Twelve impenetrable particles of unequal masses

Point particles of masses 4, 1, 2, 4, 1, 1, 2, 4, 2, 1, 2 and 4 keep that order in a hard box of length 1. H = −Σ(1/mᵢ)∂ᵢ², and ψ vanishes at every contact, so this is a billiard in a 12-simplex. Bound its ground energy E, in units of π².

Bounds are rounded outwards (lower ones down, upper ones up). Percentages come from the printed bounds.

Equal masses m are free fermions with E = 650/m, and adding mass lowers E, so 325/2 ≤ E ≤ 650.

Let s₀, …, s₁₂ be the gaps. Their product φ is positive, and its local energy Hφ/φ, whose minimum is a lower bound (Barta), is 1/(2s₀s₁) + 2/(s₁s₂) + 1/(s₂s₃) + 1/(2s₃s₄) + 2/(s₄s₅) + 2/(s₅s₆) + 1/(s₆s₇) + 1/(2s₇s₈) + 1/(s₈s₉) + 2/(s₉s₁₀) + 1/(s₁₀s₁₁) + 1/(2s₁₁s₁₂). Apply AM–GM with the weights (5, 8, 6, 3, 8, 7, 6, 4, 5, 8, 5, 6)/71. The resulting monomial is least at s = (5, 13, 14, 9, 11, 15, 13, 10, 9, 13, 13, 11, 6)/142, so π²E ≥ 8×71³/(5⁵·6⁶·7⁷·8²⁴·9¹⁸·10²⁰·11²²·12¹⁵·13⁵²·14¹⁴·15¹⁵·16⁴·20⁵·24⁶)^(1/71), or E ≥ 208.1.

Dropping the kinetic energy of every (k + 1)-th particle turns it into a wall that may stand anywhere. A block between walls costs e/length², and by Hölder the blocks together cost at least (Σ∛e)³. Unequal blocks are triangles and tetrahedra, certified by finite elements. Their e and all cube roots are rounded down.

k | frozen particles | blocks' masses and e | cost
1 | 1, 3, 5, 7, 9, 11 | (1) 1; (4) 1/4; (1) 1; (4) 1/4; (1) 1; (4) 1/4 | (1 + 0.629 + 1 + 0.629 + 1 + 0.629)³ ≥ 116.7
1 | 2, 4, 6, 8, 10, 12 | (4) 1/4; (2) 1/2; (1) 1; (2) 1/2; (2) 1/2; (2) 1/2 | (0.629 + 0.793 + 1 + 0.793 + 0.793 + 0.793)³ ≥ 110.6
2 | 1, 4, 7, 10 | (1, 2) 3.643; (1, 1) 5; (4, 2) 1.821; (2, 4) 1.821 | (1.538 + 1.709 + 1.221 + 1.221)³ ≥ 184.1
2 | 2, 5, 8, 11 | (4) 1/4; (2, 4) 1.821; (1, 2) 3.643; (2, 1) 3.643; (4) 1/4 | (0.629 + 1.221 + 1.538 + 1.538 + 0.629)³ ≥ 171.4
2 | 3, 6, 9, 12 | (4, 1) 2.812; (4, 1) 2.812; (2, 4) 1.821; (1, 2) 3.643 | (1.411 + 1.411 + 1.221 + 1.538)³ ≥ 173.8
3 | 1, 5, 9 | (1, 2, 4) 7.518; (1, 2, 4) 7.518; (1, 2, 4) 7.518 | (1.958 + 1.958 + 1.958)³ ≥ 202.6
3 | 2, 6, 10 | (4) 1/4; (2, 4, 1) 7.895; (2, 4, 2) 5.861; (2, 4) 1.821 | (0.629 + 1.991 + 1.802 + 1.221)³ ≥ 179.6
3 | 3, 7, 11 | (4, 1) 2.812; (4, 1, 1) 9.474; (4, 2, 1) 7.518; (4) 1/4 | (1.411 + 2.115 + 1.958 + 0.629)³ ≥ 228.4
3 | 4, 8, 12 | (4, 1, 2) 7.369; (1, 1, 2) 11.25; (2, 1, 2) 8.892 | (1.945 + 2.240 + 2.071)³ ≥ 244.8

Each particle moves in k of its k + 1 rows, so E ≥ 116.7 + 110.6 ≥ 227.3, E ≥ (184.1 + 171.4 + 173.8)/2 ≥ 264.6 and E ≥ (202.6 + 179.6 + 228.4 + 244.8)/3 ≥ 285.1. From above, try Πsᵃ, with a power a for each gap.

gap | adjacent Σ1/m | a | Σ(1/m)/(2a − 1) | mean s
s₀ | 1/4 | 1 | 1/4 | 3/48.5 = 0.062
s₁ | 1/4 + 1 = 5/4 | 3/2 | 5/8 | 4/48.5 = 0.082
s₂ | 1 + 1/2 = 3/2 | 3/2 | 3/4 | 4/48.5 = 0.082
s₃ | 1/2 + 1/4 = 3/4 | 5/4 | 1/2 | 3.5/48.5 = 0.072
s₄ | 1/4 + 1 = 5/4 | 3/2 | 5/8 | 4/48.5 = 0.082
s₅ | 1 + 1 = 2 | 7/4 | 4/5 | 4.5/48.5 = 0.093
s₆ | 1 + 1/2 = 3/2 | 3/2 | 3/4 | 4/48.5 = 0.082
s₇ | 1/2 + 1/4 = 3/4 | 5/4 | 1/2 | 3.5/48.5 = 0.072
s₈ | 1/4 + 1/2 = 3/4 | 5/4 | 1/2 | 3.5/48.5 = 0.072
s₉ | 1/2 + 1 = 3/2 | 3/2 | 3/4 | 4/48.5 = 0.082
s₁₀ | 1 + 1/2 = 3/2 | 3/2 | 3/4 | 4/48.5 = 0.082
s₁₁ | 1/2 + 1/4 = 3/4 | 5/4 | 1/2 | 3.5/48.5 = 0.072
s₁₂ | 1/4 | 1 | 1/4 | 3/48.5 = 0.062

With Σ(2a + 1) = 48.5 and the fourth column's sum, Dirichlet's integral gives π²E ≤ 47.5×46.5×(151/20)/4. A polynomial factor improves on it:

degree | terms | E ≤ | excess over 285.1 | time
0 | 1 | 422.5 | 48% | 8 ms
1 | 13 | 412.9 | 45% | 9 ms
2 | 91 | 384.0 | 35% | 30 ms
3 | 455 | 374.6 | 31% | 0.9 s

So 285.1 ≤ E ≤ 374.6, where the lower bound is that of k = 3. The last trial state has the mean gaps (0.051, 0.083, 0.087, 0.071, 0.083, 0.098, 0.088, 0.071, 0.071, 0.088, 0.088, 0.070, 0.051).